How low can the lattice energy of rigid-ion CaFCl be, over all crystal structures?

Ions are modelled as classical hard spheres with central point charges: Ca²⁺ of radius 1 Å, F⁻ of radius 1.35 Å and Cl⁻ of radius 1.8 Å. Two ions that don't overlap have the energy Z_i Z_j/r, with r in Å, so the unit is e²/(4πε₀ Å), about 14.4 eV. The radii only define a model, which needn't reproduce a real compound. Bound E₀, the infimum of the Ewald energy per formula unit over all periodic arrangements with the composition CaFCl, at any density and with any cell.

Bounds are rounded outwards (lower ones down, upper ones up), and the separate crystals' energies up. Gaps come from the printed bounds, as does the final percentage saved, which is rounded up.

Onsager spreads each charge over its ion's surface. By Newton's theorem no pair energy changes, and the total with the self-energies Z²/(2R) is a nonnegative field energy. So E₀ ≥ −(4/1 + 1/1.35 + 1/1.8)/2 ≈ −(4 + 0.7407 + 0.5556)/2 ≥ −2.649. Shells of like sign may overlap, since that only lowers their repulsion. So the cations' shells can grow by δ if the anions' shrink by δ. The best δ solves 4/(1 + δ)² = 1/(1.35 − δ)² + 1/(1.8 − δ)², and δ = 0.47 gives E₀ ≥ −(4/1.47 + 1/0.88 + 1/1.33)/2 ≈ −(2.7211 + 1.1364 + 0.7519)/2 ≥ −2.305.

The contact distances are Ca–Ca 2, Ca–F 2.35, Ca–Cl 2.8, F–F 2.7, F–Cl 3.15, Cl–Cl 3.6, and the radius ratios are 0.74 and 0.56. Each structure type (or its antitype) below has its free parameters tuned within a range and is shrunk until ions touch. Only the nearest shells are listed.
type | F around Ca | Cl around Ca | touching, to 0.5% | volume (Å³) | E, at most
PbFCl (c/a = 1.94) | 4 at 2.35, 8 at 4.49 | 4 at 2.93, 1 at 3.52 | Ca–F, F–F, F–Cl, Cl–Cl | 54.0 | −1.9235
half-Heusler | 4 at 2.80, 12 at 5.36 | 4 at 2.80, 12 at 5.36 | Ca–Cl | 67.6 | −1.7995
The first is P4/nmm (origin choice 1) with a = 3.822 and c/a = 1.935, Ca at (0, 1/2, 0.185), F at (0, 0, 0), Cl at (0, 1/2, 0.661). Separate crystals, (1/2) CaF₂ (fluorite type, −2.1441 each) + (1/2) CaCl₂ (rutile type, −1.7145 each), give −1.9293, which is lower.
The PbFCl type lies 0.3815 above the better smearing bound. No shells overlap in it, so all of that is field energy.

More generally, replace each pair energy by a smooth h_ij(r) that is no larger beyond contact. If the matrix of Fourier transforms ĥ_ij(k) is positive semidefinite, the sum of h over all pairs and self-pairs is a sum of squares over k, so E₀ ≥ −[h_CaCa(0) + h_FF(0) + h_ClCl(0)]/2. A semidefinite program takes h_ij as a Gaussian-smoothed pair energy plus a polynomial in r² times a Gaussian, and interval arithmetic verifies it. Its dual is the relaxed optimum, a set of neighbour shells (uncertified, and counted only above 0.02 neighbours) that no crystal need have. Gaps are relative to the best lattice energy found.
method | F touching Ca | Cl touching Ca | h_CaCa(0), h_FF(0), h_ClCl(0) | lower bound | gap | seconds (per Gaussian width)
ionic radii | – | – | 4.000, 0.741, 0.556 | −2.649 | 37% | –
shifted radii | – | – | 2.721, 1.136, 0.752 | −2.305 | 19% | –
degree 3 | 5.91 | 4.74 | 2.377, 1.107, 0.735 | −2.110 | 9.4% | 0.9
degree 7 | 5 | 4.01 | 2.1611, 1.1438, 0.7554 | −2.031 | 5.3% | 1.4
degree 15 | 4.96 | 3.82 | 2.1497, 1.1469, 0.7505 | −2.0236 | 4.9% | 4.2
degree 23 | 4.95 | 3.82 | 2.1491, 1.1471, 0.7504 | −2.0233 | 4.9% | 6.3
So −2.0233 ≤ E₀ ≤ −1.9293.

nearest shells | relaxed optimum | PbFCl type
Ca around Ca | 13 at 3.96, 19.6 at 6.35 | 8 at 3.82–3.85, 8 at 5.39–5.40
F around Ca | 4.95 at 2.35, 7.34 at 4.07 | 4 at 2.35, 8 at 4.49
Cl around Ca | 3.82 at 2.80, 4.26 at 4.58 | 4 at 2.93, 1 at 3.52
F around F | 6.23 at 2.70, 11.7 at 4.28 | 4 at 2.70, 4 at 3.82
Cl around F | 7.06 at 3.15, 5.34 at 4.77 | 4 at 3.15, 8 at 4.95
Cl around Cl | 0.22 at 3.60, 11.4 at 5.26 | 4 at 3.60, 4 at 3.82
Without the hard cores between like charges, the bound falls to −2.069, and the optimum has F–F pairs at 2.33 and F–Cl pairs at 2.94.

So forming CaFCl from the separate crystals above can save at most 4.9% of their lattice energy.